Combining N-representability conditions on a budget: 10 electrons in 8 orbitals of Ni(CN)₂ with its Ni–C2 and Ni–C4 bonds stretched to 4.50 Å

Ni(CN)₂, linear at the metal, with its Ni–C2 and Ni–C4 bonds stretched from 1.84 to 4.50 Å. Bond lengths in Å: C2–N3, C4–N5 1.17. We keep 10 electrons in 8 localized RHF/def2-SVP orbitals, and freeze the other 44. Filled in the mean field: 1 = sp(N3), 2 = σ(Ni–C2), 3 = σ(Ni–C4), 4 = π(C2–N3), 5 = π(C4–N5). Empty: 6 = σ*(C2–Ni–C4), 7 = π*(C2–N3), 8 = π*(C4–N5).

H = Σ h_pq E_pq + ½ Σ (pq|rs)(E_pq E_rs − δ_qr E_ps), where E_pq = a_p†a_q + b_p†b_q, and a and b annihilate up and down electrons. Our bounds are for this finite model, defined by these rounded integrals, with h_pq = h_qp, (pq|rs) = (qp|rs) = (rs|pq) and all others zero. Repulsion integrals under 5 were replaced by their mean field. All energies are in millihartree.
h11 = −2868, h22 = −2298, h33 = −1985, h44 = −2727, h55 = −1919, h66 = −1837, h77 = −2404, h88 = −1611, h12 = 98, h13 = 42, h16 = −159, h23 = 120, h26 = −337, h36 = −169, h47 = 161, h58 = −126
(11|11) = 725, (11|22) = 220, (11|33) = 64, (11|44) = 475, (11|55) = 49, (11|66) = 141, (11|77) = 474, (11|88) = 50, (22|22) = 451, (22|33) = 97, (22|44) = 330, (22|55) = 69, (22|66) = 217, (22|77) = 384, (22|88) = 71, (33|33) = 451, (33|44) = 69, (33|55) = 330, (33|66) = 217, (33|77) = 71, (33|88) = 384, (44|44) = 526, (44|55) = 51, (44|66) = 165, (44|77) = 520, (44|88) = 52, (55|55) = 526, (55|66) = 165, (55|77) = 52, (55|88) = 520, (66|66) = 218, (66|77) = 181, (66|88) = 181, (77|77) = 551, (77|88) = 53, (88|88) = 551
(14|14) = 42, (16|16) = 21, (17|17) = 53, (23|23) = 10, (24|24) = 23, (26|26) = 89, (27|27) = 46, (35|35) = 23, (36|36) = 89, (38|38) = 46, (47|47) = 150, (58|58) = 150, (67|67) = 10, (68|68) = 10
(11|12) = −26, (11|13) = −11, (11|16) = 103, (11|23) = −10, (11|26) = 57, (11|36) = −24, (11|47) = −166, (22|12) = −18, (22|23) = −23, (22|26) = 140, (22|36) = −42, (22|47) = 97, (22|58) = 5, (33|12) = 7, (33|13) = −13, (33|16) = −21, (33|23) = −23, (33|26) = −42, (33|36) = 140, (33|47) = 5, (33|58) = 97, (44|12) = −27, (44|13) = −5, (44|16) = 52, (44|23) = −19, (44|26) = 105, (44|36) = −30, (44|47) = −47, (55|12) = 5, (55|13) = −10, (55|16) = −15, (55|23) = −19, (55|26) = −30, (55|36) = 105, (55|58) = −47, (66|16) = −12, (66|47) = 23, (66|58) = 23, (77|12) = −30, (77|16) = 51, (77|23) = −23, (77|26) = 129, (77|36) = −34, (77|47) = −14, (88|12) = 5, (88|13) = −13, (88|16) = −17, (88|23) = −23, (88|26) = −34, (88|36) = 129, (88|58) = −14
(12|16) = −5, (12|26) = −13, (13|36) = −10, (14|17) = −45, (16|26) = 12, (16|47) = −30, (17|24) = −6, (17|27) = −14, (17|46) = −5, (23|26) = −20, (23|36) = −20, (23|47) = −7, (23|58) = −7, (24|27) = 32, (24|46) = 8, (24|67) = 14, (26|36) = −8, (26|47) = 41, (26|58) = −5, (27|46) = 12, (27|67) = 20, (35|38) = 32, (35|56) = 8, (35|68) = 14, (36|47) = −5, (36|58) = 41, (38|56) = 12, (38|68) = 20, (46|67) = 5, (56|68) = 5

What is the best lower bound on the energy E of the lowest singlet that we can find, if the conditions that we add to P, Q and G may cost 8000 in all? The variational 2-RDM (two-electron reduced density matrix) lower bound, or bootstrap, is a semidefinite program. Its unknowns are the one- and two-body moments (expectation values), and it minimizes ⟨H⟩ under conditions that the true state meets. The moments that it finds, the minimizer, need not be those of any state. They can be taken real, and averaged over spin rotations and the changes of orbitals' signs that leave H unchanged. We start with the sum rules ⟨N⟩ = 10, ⟨E_pq N⟩ = 10⟨E_pq⟩ and ⟨S²⟩ = 0, and with ⟨O†O⟩ ≥ 0 for every O that removes two electrons (the P condition), adds two (Q) or moves one (G).

For orbital 1, say, α1 = a1†a1, β1 = b1†b1, α1′ = 1 − α1, n1 = E11, m1 = 2 − n1, S1 is its spin, and z1, s1 and d1 project on zero, single and double occupation. A configuration lists the number of electrons in each orbital. The upper bound comes from a trial state, here the lowest singlet eigenvector, at −14234.990. Its main configurations, with their weights rounded down, are 22222000 55.1%, 21122200 9.7%, 22122100 6.6%, 21222100 6.5%, 20222200 4.9%, 22022200 4.6%. Numbers are computed in floating point unless they are called proved. Proved bounds are rounded outwards. Unproved energies and gains can be off by 1 in their last digit, as we round them so that they add up. Working uses the printed numbers, an expectation value given without working uses the unrounded moments, and a 0 may be a small number rounded.

P, Q and G give −14271.155, which leaves a gap of 36.165. We show a few of the moments, rounded, in units of 10⁻³. We mostly pick ones that differ a lot from the trial state's, or that a test below depends on.
moment | meaning | trial state | minimizer
d7 | π*(C2–N3) doubly occupied | 31 | 51
d8 | π*(C4–N5) doubly occupied | 31 | 49
m3n8 | holes in σ(Ni–C4) times electrons in π*(C4–N5) | 49 | 120
m4n7 | holes in π(C2–N3) times electrons in π*(C2–N3) | 144 | 200
S2·S3 | spin correlation of σ(Ni–C2) and σ(Ni–C4) | −83 | −6
S4·S6 | spin correlation of π(C2–N3) and σ*(C2–Ni–C4) | 2 | −108
E83² | a pair from σ(Ni–C4) to π*(C4–N5) | −37 | −151
Against the trial state, the minimizer changes the terms of H that move no electrons by −15.84. Among the others, it saves most on moving a pair from σ(Ni–C4) to π*(C4–N5) (−5.23), then a pair from σ(Ni–C2) to π*(C2–N3) (−5.02), then a pair from π(C4–N5) to π*(C4–N5) (−3.80).
With K = n6 + n7 + n8 electrons excited, ⟨K(K − 1)⟩/⟨K⟩ would be 1 for double excitations alone. It is 1.11 in the trial state and 1.31 in the minimizer, whose excitations come in larger bunches.

Erdahl's T1 condition is ⟨O†O + OO†⟩ ≥ 0 for any sum O of products of three annihilators. The three-body terms cancel. T2 is like T1, but for products of a creator followed by two annihilators. The negative eigenvalues of the whole T1 matrix, over spin orbitals, add up to −600 in those units, with most weight on products of the orbitals 358 (30%), 247 (27%), 147 (6%) and 568 (6%). Those of T2 add up to −1837, led by 8†58 (6%), 7†47 (6%), 6†47 (5%) and 8†38 (4%).

To find the numbered tests, we scan thousands of simple inequalities at the minimizer, and pick a few that it breaks, favouring short ones with a large estimated gain.

(1) The spin of π*(C2–N3) can't pair fully with π(C2–N3) and σ*(C2–Ni–C4) at once. They have spin j ≤ 1, and its product with a spin ½ is at least −(j + 1)/2. So S7·(S4 + S6) ≥ −s7.
⟨s7 + S4·S7 + S6·S7⟩ = 4 + (−9) + (−8) = −13, which is impossible. The trial state gives 9.9.

(2) An odd number of electrons in σ(Ni–C4), π(C4–N5) and π*(C4–N5) leaves a net spin. With Y = m3 + m5 − n8 − 1 and T = S3 + S5 − S8, Y + 2Tz is odd, so its square is at least 1, and averaging over rotations gives 3Y² + 4T² ≥ 3.
⟨Y²⟩ = ⟨1 − m3 − m5 + 3 n8 + 2 z3 + 2 z5 + 2 d8 + 2 m3m5 − 2 m3n8 − 2 m5n8⟩ = 1000 − 252 − 192 + 3(103) + 2(69) + 2(46) + 2(49) + 2(53) − 2(120) − 2(198) = 663
⟨T²⟩ = ⟨¾ s3 + ¾ s5 + ¾ s8 + 2 S3·S5 − 2 S3·S8 − 2 S5·S8⟩ = ¾(115) + ¾(100) + ¾(4) + 2(−38) − 2(9) − 2(−5) ≈ 80
⟨3Y² + 4T² − 3⟩ = 3(663) + 4(80) − 3000 = −691, which is impossible. The trial state gives 60.

(3) The spin of σ(Ni–C4) can couple to π*(C4–N5) only while that holds one electron, and S3·S8 is −¾ in a singlet and ¼ in a triplet. So S3·S8 ≤ ¼ s8.
⟨¼ s8 − S3·S8⟩ = ¼(4) − 9 = −8, which is impossible. The trial state gives 3.7. Mixing in 8/11.7 ≈ 68% of the trial state would repair it, so alone it can close at most that much of the gap.

(4) X = m1 + m4 − n7, or 4 less the electrons in sp(N3), π(C2–N3) and π*(C2–N3), takes integer values, so X² ≥ X.
⟨X⟩ = ⟨m1 + m4 − n7⟩ = 25 + 245 − 106 = 164
⟨X²⟩ = ⟨m1 + m4 + n7 + 2 z1 + 2 z4 + 2 d7 + 2 m1m4 − 2 m1n7 − 2 m4n7⟩ = 25 + 245 + 106 + 2(5) + 2(40) + 2(51) + 2(9) − 2(29) − 2(200) = 128
⟨½X(X − 1)⟩ = ½(128) − ½(164) = −18, which is impossible. The trial state gives 2.6.

Braces limit O to some orbitals. Three sets in braces give the orbitals for each of O's three factors. Doublet or quartet limits O to that spin. We can ask that a few orbitals have a positive reduced density matrix, with only the electron numbers and spins that the other orbitals can complete. Its higher moments are new unknowns, shared with any other condition on those orbitals. Three-positivity is ⟨O†O⟩ ≥ 0 for every O with terms of degree one and three, with the three-body moments as new unknowns.
A condition's cost is its number of Lagrange multipliers: one for an equation or inequality, and r(r + 1)/2 for each spin block with r rows, which makes 6304 for P, Q and G. Its least eigenvalue is that of its matrix at the current minimizer, in the moments' units, with a row for each distinct product of operators. Its gain is the rise in the bound when we add it and solve again. A density matrix has a row for each allowed state. Higher moments are chosen to make the least eigenvalue as large as possible, even where kept conditions share them.
These are the candidates, each tried on its own. Some come from the tests. The others are of types drawn at random, with any orbitals picked from many choices for a large estimated gain, at this minimizer or at the one with another candidate added.
condition | cost | least eigenvalue | gain
(a) (4) alone | 1 | – | 0.934
(b) (3) alone | 1 | – | 0.787
(c) density matrix of {3,5,6,8} | 902 | −0.70 | 22.666
(d) three-positivity on {2,4,7} | 1094 | −17 | 8.473
(e) T1 on {1,3,4,5,6,8} | 2695 | −35 | 18.290
(f) T1 on {1,3,5,6,7,8} | 2695 | −35 | 18.289
(g) T2 on {1,2,4,7}†{1,2,7}{4,6,7} | 2874 | −22 | 4.070
(h) quartet T2 on {1,3,4,5,7,8}†{3,5,6,7,8}{4,5,6,7,8} | 4095 | −25 | 6.153

Do the gains add? We try some pairs.
conditions | cost | sum of their gains | gain together
(a) and (b) | 2 | 1.721 | 1.732
(a) and (c) | 903 | 23.600 | 23.313
(a) and (e) | 2696 | 19.224 | 19.149
(a) and (f) | 2696 | 19.223 | 19.147
(b) and (d) | 1095 | 9.260 | 9.310
(b) and (e) | 2696 | 19.077 | 18.290
(b) and (h) | 4096 | 6.940 | 6.153
(c) and (d) | 1996 | 31.139 | 25.736
(c) and (e) | 3597 | 40.956 | 22.699
(c) and (g) | 3776 | 26.736 | 25.979
(c) and (h) | 4997 | 28.819 | 23.784
(d) and (f) | 3789 | 26.762 | 22.636
Of these pairs, (c) and (e) overlap most, by 18.257. (b) and (d) help each other most, by 0.050.

These are all the combinations that fit the budget and leave no room for another candidate.
conditions | cost | sum of their gains | gain together
(a), (b), (c), (d), (e) and (f) | 7388 | 69.439 | 25.862
(a), (b), (c), (d), (e) and (g) | 7567 | 55.220 | 27.210
(a), (b), (c), (d), (f) and (g) | 7567 | 55.219 | 27.209
(a), (b), (c), (d) and (h) | 6093 | 39.013 | 26.142
(a), (b), (c), (e) and (h) | 7694 | 48.830 | 24.204
(a), (b), (c), (f) and (h) | 7694 | 48.829 | 24.204
(a), (b), (c), (g) and (h) | 7873 | 34.610 | 26.548
(a), (b), (d), (e) and (h) | 7886 | 34.637 | 22.936
(a), (b), (d), (f) and (h) | 7886 | 34.636 | 22.940
We keep (a), (b), (c), (d), (e) and (g). Adding up the separate gains would have chosen (a), (b), (c), (d), (e) and (f), and lost 1.348.

The gap is now 8.955. What is still wrong with the minimizer? The unit is now 10⁻⁴.
moment | meaning | trial state | minimizer
m4 | holes in π(C2–N3) | 880 | 1497
m2n7 | holes in σ(Ni–C2) times electrons in π*(C2–N3) | 529 | 973
n6n7 | electrons in σ*(C2–Ni–C4) times electrons in π*(C2–N3) | 819 | 1534
S4·S6 | spin correlation of π(C2–N3) and σ*(C2–Ni–C4) | 15 | −431
E62 | an electron from σ(Ni–C2) to σ*(C2–Ni–C4) | −2978 | −1826
Against the trial state, the minimizer changes the terms of H that move no electrons by +5.37. Among the others, it saves most on moving an electron from σ(Ni–C2) to σ*(C2–Ni–C4) (−5.08), then a pair from σ(Ni–C2) to π*(C2–N3) (−2.53), then an electron from sp(N3) to σ*(C2–Ni–C4) (−1.79).

The negative eigenvalues of T1 add up to −1960, led by 247 (22%), 467 (8%), 568 (8%) and 366 (7%). Those of T2 add up to −10944, led by 6†47 (7%), 6†27 (5%), 7†47 (4%) and 4†46 (2%).

(5) An odd number of electrons in π(C2–N3), σ*(C2–Ni–C4) and π*(C2–N3) leaves a net spin. With Y = m4 + n6 − n7 − 1 and T = S4 + S6 + S7, Y + 2Tz is odd, so 3Y² + 4T² ≥ 3.
⟨Y²⟩ = ⟨1 − m4 − n6 + 3 n7 + 2 z4 + 2 d6 + 2 d7 + 2 m4n6 − 2 m4n7 − 2 n6n7⟩ = 10000 − 1497 − 6670 + 3(1060) + 2(341) + 2(2115) + 2(402) + 2(1728) − 2(1671) − 2(1534) = 7775
⟨T²⟩ = ⟨¾ s4 + ¾ s6 + ¾ s7 + 2 S4·S6 + 2 S4·S7 + 2 S6·S7⟩ = ¾(816) + ¾(2441) + ¾(256) + 2(−431) + 2(−84) + 2(−122) ≈ 1361
⟨3Y² + 4T² − 3⟩ = 3(7775) + 4(1361) − 30000 = −1231, which is impossible. The trial state gives 725.

(6) This tests the amplitude for moving an electron from σ(Ni–C2) to σ*(C2–Ni–C4) with the T1 operators u = a2a4a7 and v = a4a6a7, writing (u,v) for ⟨u†v + vu†⟩.
(u,u) = ⟨α2α4α7 + α2′α4′α7′⟩ = ⟨½ n7 + ¼ m2m4 − ¼ m2n7 − ¼ m4n7 + ⅓ S2·S4 + ⅓ S2·S7 + ⅓ S4·S7⟩ = ½(1060) + ¼(767) − ¼(973) − ¼(1671) + ⅓(−116) + ⅓(41) + ⅓(−84) = 7.75
(v,v) = ⟨α4α6α7 + α4′α6′α7′⟩ = ⟨½ m4 − ¼ m4n6 − ¼ m4n7 + ¼ n6n7 + ⅓ S4·S6 + ⅓ S4·S7 + ⅓ S6·S7⟩ = ½(1497) − ¼(1728) − ¼(1671) + ¼(1534) + ⅓(−431) + ⅓(−84) + ⅓(−122) ≈ 70
(u,v) = ⟨a6†a2α4′ − a6†a2α7⟩ = ⟨⅙ E62m4 − ⅙ E62n7 + ⅙ E64E42 + ⅙ E72E67⟩ = ⅙(122) − ⅙(−317) + ⅙(67) + ⅙(118) = 104
For O = 2u − v, (O,O) = 4(7.75) + 70 − 4(104) = −315, which is impossible. The trial state gives 56.

T2′ extends T2 by letting each of its two squares add its own single annihilators, on any of the same orbitals, to O.
Leaving out each addition in turn would lose 0.027, 0.000, 2.918, 0.713, 0.048 and 1.369. So (3) could now be dropped. For comparison, P, Q and G would leave 8.199 with all of T1 at a cost of 15792, or 7.005 with all of T2′ at a cost of 164856.

For the conditions that we kept, the Lagrange multipliers write H as a constant plus terms with nonnegative expectation values (a sum-of-squares certificate, too long to print). Rounding them and the trial state, checking in exact arithmetic and rounding the result outwards proves −14243.946 ≤ E ≤ −14234.990.
Evaluating the certificate in the trial state shows where the remaining gap is, rounded so as to add up: 0.433 in P, 2.565 in Q, 4.004 in G, 0.045 in (4), 0.297 in the density matrix of {3,5,6,8}, 0.910 in three-positivity on {2,4,7}, 0.043 in T1 on {1,3,4,5,6,8} and 0.658 in T2 on {1,2,4,7}†{1,2,7}{4,6,7}. The other condition has under 0.001.